The order of 2 forms of C₂H₂N₂S, by two-sided energy bounds

A. 1,3,4-Thiadiazole, C₂H₂N₂S, is the planar ring S–CH–N–N–CH, numbered 1 to 5 in that order. The ring atoms lie on a circle in the yz plane, with z pointing from its centre to S1 and numbers increasing from +z towards +y, and outside bonds are radial. Its bonds, and their symmetric copies, are S1–C2 = 1.73, C2–N3 = 1.31, N3–N4 = 1.34 and C–H = 1.09 Å. Its state is the lowest ¹A₁ in C₂v, from π₁² π₂² π₃².
B. 1,2,5-Thiadiazole, C₂H₂N₂S, is the planar ring S–N–CH–CH–N, numbered 1 to 5 in that order. The ring atoms lie on a circle in the yz plane, with z pointing from its centre to S1 and numbers increasing from +z towards +y, and outside bonds are radial. Its bonds, and their symmetric copies, are S1–N2 = 1.66, N2–C3 = 1.31, C3–C4 = 1.44 and C–H = 1.09 Å. Its state is the lowest ¹A₁ in C₂v, from π₁² π₂² π₃².

At each geometry Ĥ is the Coulomb Hamiltonian of 6 π electrons (38 more are frozen) in 5 orbitals: the highest occupied π orbitals of restricted Hartree–Fock in cc-pVDZ, and the virtual combinations that complete the STO-3G π space by largest overlap. Its rounded integrals define a finite-basis problem, not the continuum one. Bound the energy differences, in mEh, from k Lanczos steps on each Hartree–Fock (HF) determinant. Bounds are rounded outwards. Widths are taken from the printed bounds; other table entries, intermediate steps and diagnostics use unrounded values.

As exceptions, Ritz differences, bounds on differences and percentages based on them come from bounds that are already rounded. The percentage after “at least” is rounded down.

Count each spectrum from its own HF energy (−583.271 Eh for A), so that the first Lanczos element is a₁ = 0. Later diagonal elements are a_k, and off-diagonal ones b_k. β is the second level rounded down, proved by an untimed Cholesky factorization of the whole matrix with its lowest state lifted. Percentages are the largest uncertified weights of excitations.
form | HF energy | states | second level | β | largest part of b₁² | b₁ | a₂ | b₂
A | 0 | 28 | 55% π₂ → π₄ | 251 | 25% π₁ π₃ → π₄ π₅ | 211.31 | 837.29 | 309.27
B | −30.29736 | 28 | 67% π₃ → π₄ | 227 | 24% π₁ π₂ → π₄ π₅ | 209.65 | 814.59 | 312.33

The lowest Ritz value U is an upper bound, and Temple's U − σ²/(β − U) a lower one. Lehmann's, the best from the same moments, is the lowest level after adding the diagonal element that makes β an eigenvalue. Take k = 2. For B, U = 814.59/2 − √(814.59²/4 + 209.65²) ≈ −50.79, with the residual σ = 312.33×50.79/√(209.65² + 50.79²) = 73.54, so Temple gives −50.79 − 73.54²/277.79 ≈ −70.3. Lehmann's extra element is 227 + 312.33²/(814.59 − 227 + 209.65²/227) = 351.9, which gives −67.7. For A, U = 837.29/2 − √(837.29²/4 + 211.31²) ≈ −50.31, with the residual σ = 309.27×50.31/√(211.31² + 50.31²) = 71.63, so Temple gives −50.31 − 71.63²/301.31 ≈ −67.4. Lehmann's extra element is 251 + 309.27²/(837.29 − 251 + 211.31²/251) = 376.2, which gives −65.2.

To enclose the difference between A and B (uncertified, 31.29), start from that of the HF energies, add a bound on the first one's correlation energy, and subtract the opposite bound on the second's. The correlation energies shown use Lehmann's bound:
k | ms | correlation, B | correlation, A | Ritz difference (no bound) | Temple | Lehmann | width/difference
1 | 0.2 | [−193.7, 0] | [−177.9, 0] | 30.3 | [−147.7, 224.0] | [−147.7, 224.0] | 12
2 | 0.4 | [−67.7, −50.7] | [−65.2, −50.3] | 30.7 | [13.5, 50.3] | [15.7, 47.7] | 1.0
3 | 0.5 | [−57.7, −55.0] | [−56.1, −54.2] | 31.10 | [28.8, 34.4] | [29.1, 33.8] | 0.15
4 | 0.6 | [−56.26, −55.76] | [−55.16, −54.83] | 31.23 | [30.78, 31.91] | [30.89, 31.73] | 0.027
6 | 0.9 | [−55.982, −55.960] | [−54.989, −54.975] | 31.28 | [31.262, 31.319] | [31.268, 31.305] | 0.0012

Against the uncertified −55.973 and −54.984, the printed upper bounds at k = 4 are off by 0.213 and 0.154, which cancel to 0.059 in their difference. In the enclosure they add, along with Lehmann's 0.287 and 0.176, to 0.83 before its own rounding. The first row to prove that A lies above B is k = 2. Correlation within this space raises the difference by at least 3.2%.

form | largest weights (uncertified) | correlation, k = 6 | above B | kJ/mol | CCSD(T), kJ/mol
A | 93% RHF and 2.0% π₁ π₃ → π₄ π₅ | [−54.989, −54.975] | [31.268, 31.305] | [82.09, 82.20] | 76.8
B | 93% RHF and 2.5% π₂² → π₄² | [−55.982, −55.960] | 0 | 0 | 0

The last column, uncertified, correlates the valence electrons in all of cc-pVDZ. It puts A 6.5% below the middle of its interval, an effect of the small space that the bounds do not cover.